Barta bounds for the odd (1,0) level of charges 3 and −1 in a plane at R = 1.5

An electron in ℝ² has H = −½Δ − 3/r_A + 1/r_B in atomic units, with A and B fixed 1.5 apart. With ξ = (r_A+r_B)/1.5 and η = (r_B−r_A)/1.5, the odd (1,0) state is y f(ξ)g(η), y being the coordinate across the axis, where f has one node and g has no node. We enclose its energy E without any integral.

Bounds are rounded outwards (lower ones down, upper ones up). Gaps come from the printed bounds.

For E = −(8/9)p², 2r_Ar_B(H−E) acts on fg as the sum of
X = −(ξ²−1)∂² − 3ξ∂ + p²(ξ²−1) − 3ξ and Y = −(1−η²)∂² + 3η∂ + p²(1−η²) − 6η.
X's second eigenvalue α and Y's lowest β grow with p and cancel at this level, so α + β ≥ 0 at some p proves E ≥ −(8/9)p². Barta's inequality, applied between the nodes, keeps them within the ranges of Xf/f and Yg/g for trial functions with the right numbers of nodes. These ratios have poles unless Xf and Yg vanish at the nodes.

From below, take p = 0.695, t = (ξ−1)/(ξ+1) in [0,1), and f = (ξ+1)^(0.66) e^(−0.695ξ)h(t). Then Xf/f has the term (1.39×2.16 − 3)ξ ≥ 0.0024, and the rest is −1.9074 − 0.7656t − [t(1−t)²h″ + (1.5 − 3.46t − 0.82t²)h′]/h. Put h = (t−0.395)exp(∫v dt) with v ≈ −0.0185, which makes Xf vanish at 0.395. That makes the rest
1.9179 − 0.0696t + 0.0226t² − 0.0003t³,
which runs from 1.9179 at t = 0 to 1.8705 at 1. Adding the ξ term's 0.0024, α ≥ 1.872.
Put g = exp(∫v dη) with v = 1.65 − 0.37η + 0.1η². Then Yg/g = 0.4830 − 6η − 0.4830η² − (1−η²)(2.3525 − 1.021η + 0.4669η² − 0.074η³ + 0.01η⁴) + 3η(1.65 − 0.37η + 0.1η²)
= −1.8695 − 0.029η + 0.2926η² − 0.647η³ + 0.4569η⁴ − 0.074η⁵ + 0.01η⁶,
whose turning and end values are −0.3600 at η = −1, −1.8703 at 0.06, −1.8647 at 0.41, −1.8712 at 0.80 and −1.8600 at 1. So β ≥ −1.872, α + β ≥ 0, and E ≥ −(8/9)(0.695)² ≥ −0.4294. Here and below, coefficients are shown rounded, but each step and value uses the exact ones.

From above, take p = 0.688, and f = (ξ+1)^(0.68) e^(−0.688ξ)h(t). Then Xf/f has the term (1.376×2.18 − 3)ξ ≤ −0.00032, and the rest is −1.9557 − 0.8024t − [t(1−t)²h″ + (1.5 − 3.392t − 0.86t²)h′]/h. Put h = (t−0.4007)exp(∫v dt) with v = ℓ + (t−0.4007)(−0.002), where ℓ ≈ −0.0095 has the least degree that makes Xf vanish at 0.4007. That makes the rest
1.8009 + 0.0064t − 0.0071t² + 0.0043t³ − (3×10⁻⁵)t⁴ − (4×10⁻⁶)t⁵,
which runs from 1.8009 at t = 0 to 1.8044 at 1. Adding the ξ term's −0.00032, α ≤ 1.805.
Put g = exp(∫v dη) with v = 1.766 − 0.606η + 0.234η². Then Yg/g = 0.4733 − 6η − 0.4733η² − (1−η²)(2.5128 − 1.6724η + 1.1937η² − 0.2836η³ + 0.0548η⁴) + 3η(1.766 − 0.606η + 0.234η²)
= −2.0394 + 0.9704η − 0.9723η² − 0.6868η³ + 1.1390η⁴ − 0.2836η⁵ + 0.0548η⁶,
whose turning and end values are −1.8180 at η = −1, −2.6540 at −0.63, −1.8197 at 0.48, −1.8498 at 0.83 and −1.8180 at 1. So β ≤ −1.818, α + β ≤ −0.013, and E ≤ −(8/9)(0.688)² ≤ −0.4207.

At p = 0.695, α's floor 1.872 becomes 1.40 with the node 0.395 at 0.385 and 1.61 with the node 0.395 at 0.405. At p = 0.695, β's floor −1.872 becomes −6.81 without the coefficient 1.65, −2.43 without the coefficient −0.37 and −2.16 without the coefficient 0.1. Without (ξ+1)^(0.66), Xf/f would fall like −0.915ξ and give no bound.

Tuning p, the nodes and the polynomials in the two exponents, of the listed degrees in t and η, gives these bounds on E. It starts from a fit to the finite-difference results below. The slack is how far the floors lie under α and β at the true p.
degrees | lower | upper | gap/(−E) | slack under α, β | time
1, 0 | −0.943 | none | – | 0.0007, 4 | 0.2 s
1, 1 | −0.440 | −0.294 | 34% | 0.0007, 0.2 | 80 ms
2, 2 | −0.429 | −0.407 | 5.2% | 5×10⁻⁵, 0.03 | 80 ms
2, 3 | −0.4268 | −0.4221 | 1.1% | 5×10⁻⁵, 0.007 | 90 ms
3, 4 | −0.42632 | −0.42539 | 0.22% | 2×10⁻⁶, 0.002 | 90 ms
4, 6 | −0.426153 | −0.426081 | 0.017% | <10⁻⁶, 0.0003 | 0.1 s
5, 8 | −0.4261355 | −0.4261278 | 0.0018% | <10⁻⁶, 3×10⁻⁵ | 0.2 s

Finite differences, uncertified, give E ≈ −0.426133 and α = −β ≈ 1.866, with f vanishing at t ≈ 0.397. At degree 3, the best Yg/g touches its floor at 0.09 (weight 0.29) and 0.77 (weight 0.71), the weights being the Lagrange multipliers of the search for the highest floor. As a distribution these have ⟨η⟩ = 0.57 and ⟨η²⟩ = 0.42, against the true 0.58 and 0.43.